A lower bound worked in full for HBAs with As–B–H at 105°, (3e, 3o)

The model geometry is linear, with these bond lengths in Å: B–As 1.83; B–H 1.20. From there the angle As–B–H is set to 105°. H is the Coulomb Hamiltonian of 3 electrons in the 3 natural orbitals of a ²A′ CASSCF/cc-pVDZ solution, with 18 inner orbitals (14 a′, 4 a″) kept full.

Orbitals (Cs labels; main atomic weights):
1 (a″): π(B–As); As 4p 73%, B 2p 27%
2 (a′): in-plane π(B–As); B 2p 56%, As 4p 24%
3 (a″): π*(B–As); B 2p 67%, As 4p 26%

With E_pq = Σ_σ a†_pσ a_qσ, and leaving out the constant energy of the nuclei and inner orbitals, H = Σ h_pq E_pq + ½ Σ (pq|rs)(E_pq E_rs − δ_qr E_ps). The integrals below, rounded to whole millihartrees (mEh), define this finite model, whose lower bounds say nothing about the continuum. Those not related to them by permutation symmetry are zero.
h₁₁ = −949, h₂₂ = −915, h₃₃ = −739, h₁₃ = −15
(11|11) = 349, (22|22) = 384, (33|33) = 353, (11|22) = 285, (11|33) = 325, (22|33) = 323
(12|12) = 12, (13|13) = 82, (23|23) = 18
(11|13) = −22, (12|23) = 7, (13|22) = 49, (13|33) = 23

Enclose its lowest doublet energy E by a trial state and a certificate short enough to check.

Energy bounds are rounded outwards (lower ones down, upper ones up), and floors on eigenvalues and the certificate's constant are rounded down. Gaps come from the printed energies.

The determinant Φ with occupations |210⟩ has E₀ = 2h₁₁ + h₂₂ + (11|11) + 2(11|22) − (12|12) = −1906. These orthogonal functions have its spin:
E₃₁²Φ/2, with coupling to Φ (13|13) = 82, lies −2h₁₁ + 2h₃₃ − (11|11) + (33|33) − 2(11|22) + 2(22|33) + (12|12) − (23|23) = 494 above it
E₂₁E₃₂Φ, with squared norm 2 and coupling to Φ −h₁₃ − (11|13) + 2(12|23) − (13|22) = 2
On Φ and these, H − E₀ has the lower triangle [0; 82, 494; 2, −64, 396]. The coefficients 1, −0.17, −0.03 give E ≤ −1906 − 14.0198/1.0307 ≤ −1919.60. Full CI, which is numerically exact, gives E ≤ −1919.785, so the correlation energy E₀ − E is 13.785 mEh.

On 3 electrons, H is a sum over pairs of K = (h + h′)/2 + v, where h and h′ act on the pair's two electrons and v is their repulsion. A doublet has on average 1.5 singlet and 1.5 triplet pairs. Each costs at least K's lowest eigenvalue for its spin (the D condition). The normalized pair 11 has 2×(−949)/2 + 349 = −600.0, and 12 has (−949 − 915)/2 + 285 ± 12. Here are K's blocks, as rounded lower triangles, each with a floor on its eigenvalues that was proved by exact elimination.
Singlet 11, 13, 22, 33: [−600.0; −41.7, −437.0; 12.0, 9.9, −531.0; 82.0, 21.9, 18.0, −386.0] ≥ −639.2
Singlet 12, 23: [−635.0; 48.5, −486.0] ≥ −649.4
Triplet 12, 23: [−659.0; −34.5, −522.0] ≥ −667.2
Triplet 13: −601.0
So E ≥ −1.5×649.4 − 1.5×667.2 = −1974.9, a gap of 400% of the correlation energy.

Holes give the Q condition. The full shell has the Fock elements F₁₁ = −949 + 349 + 2×285 − 12 + 2×325 − 82 = 526, F₂₂ = −915 + 384 + 2×285 − 12 + 2×323 − 18 = 655, F₃₃ = −739 + 353 + 2×325 − 82 + 2×323 − 18 = 810 and F₁₃ = 77, and the energy tr(h + F) = −612. Its 3 holes have −F for h and the same repulsion, and form 1.5 singlet and 1.5 triplet pairs.
Singlet 11, 13, 22, 33: [−177.0; −85.6, −261.0; 12.0, 9.9, −271.0; 82.0, −21.9, 18.0, −457.0] ≥ −480.3
Singlet 12, 23: [−293.5; 17.5, −391.5] ≥ −394.6
Triplet 12, 23: [−317.5; −3.5, −427.5] ≥ −427.7
Triplet 13: −425.0
So E ≥ −612 − 1.5×480.3 − 1.5×427.7 = −1974.0, a gap of 393%.

Subtracting squares first does better. Let γ_pq = ⟨E_pq⟩ and Γ_pq,rs = Σ_στ ⟨a†_pσ a†_qτ a_sτ a_rσ⟩ = Γ_qp,sr = Γ_rs,pq in a real state, so that ⟨H⟩ = Σ h_pq γ_pq + ½ Σ (pr|qs) Γ_pq,rs. ‖B‖² is ⟨B†B⟩ summed over any spin components, P†_pq = a†_p↑a†_q↓ + a†_q↑a†_p↓ (one term if p = q), and σ_pq = a†_p σ a_q with Pauli's matrices.
s₁ = ‖P†₁₁ − 0.84P†₁₃ + 0.16P†₃₃‖² = 2.4368 − 1.7056γ₁₁ − 0.7312γ₃₃ + 1.9488γ₁₃ + 0.5Γ₁₁,₁₁ + 0.7056Γ₁₃,₁₃ + 0.7056Γ₁₃,₃₁ + 0.0128Γ₃₃,₃₃ − 1.68Γ₁₁,₁₃ + 0.16Γ₁₁,₃₃ − 0.2688Γ₁₃,₃₃
s₂ = ‖P†₂₂ + 0.23P†₁₁‖² = 1.0529 − 0.0529γ₁₁ − γ₂₂ + 0.02645Γ₁₁,₁₁ + 0.5Γ₂₂,₂₂ + 0.23Γ₁₁,₂₂
s₃ = ‖σ₁₃ − 0.16σ₃₁ − 0.06σ₂₂‖² = 0.0768γ₁₁ + 0.0108γ₂₂ + 3γ₃₃ − 2.0512Γ₁₃,₁₃ − 1.0256Γ₁₃,₃₁ − 0.0108Γ₂₂,₂₂ + 0.96Γ₁₁,₃₃ + 0.2016Γ₁₂,₂₃ + 0.1008Γ₁₂,₃₂

In ⟨H⟩ − 77.8s₁ − 36.7s₂ − 65.9s₃, these coefficients change:
constant: −2.4368×77.8 − 1.0529×36.7 ≥ −228.23
γ₁₁: −949 + 1.7056×77.8 + 0.0529×36.7 − 0.0768×65.9 ≈ −819.42
γ₂₂: −915 + 36.7 − 0.0108×65.9 ≈ −879.01
γ₃₃: −739 + 0.7312×77.8 − 3×65.9 ≈ −879.81
γ₁₃: −30 − 1.9488×77.8 ≈ −181.62
Γ₁₁,₁₁: 174.5 − 0.5×77.8 − 0.02645×36.7 ≈ 134.63
Γ₁₃,₁₃: 325 − 0.7056×77.8 + 2.0512×65.9 ≈ 405.28
Γ₁₃,₃₁: 82 − 0.7056×77.8 + 1.0256×65.9 ≈ 94.69
Γ₂₂,₂₂: 192 − 0.5×36.7 + 0.0108×65.9 ≈ 174.36
Γ₃₃,₃₃: 176.5 − 0.0128×77.8 ≈ 175.5
Γ₁₁,₁₃: −44 + 1.68×77.8 ≈ 86.7
Γ₁₁,₂₂: 12 − 0.23×36.7 ≈ 3.56
Γ₁₁,₃₃: 82 − 0.16×77.8 − 0.96×65.9 ≈ 6.29
Γ₁₂,₂₃: 14 − 0.2016×65.9 ≈ 0.71
Γ₁₂,₃₂: 98 − 0.1008×65.9 ≈ 91.36
Γ₁₃,₃₃: 46 + 0.2688×77.8 ≈ 66.91
Sharing each, unrounded, among its equal moments gives new integrals, and a new K.
Singlet 11, 13, 22, 33: [−550.17; −2.90, −349.65; 3.56, 9.90, −530.29; 6.29, −16.90, 18.00, −528.80] ≥ −552.27
Singlet 12, 23: [−552.22; 0.63, −538.41] ≥ −552.25
Triplet 12, 23: [−576.22; 0.08, −574.41] ≥ −576.23
Triplet 13: at least −539.04
So E ≥ −228.23 − 1.5×552.27 − 1.5×576.23 = −1920.98, a gap of 8.7%, and with the short trial state −1920.98 ≤ E ≤ −1919.60.

What each square buys, with the weights optimized afresh each time:
square | E ≥ with those up to it | E ≥ with all but it
s₁ | −1931.8 | −1964.2
s₂ | −1930.1 | −1931.8
s₃ | −1921.0 | −1930.1

A semidefinite program over all squares of aa, a†a† and a†a (DQG) certifies −1920.031 (a gap of 1.8%, in 0.01 s). Adding T1 and T2′, the sums of two squares of cubic operators whose three-electron terms cancel, gives −1919.786 (exact but for rounding).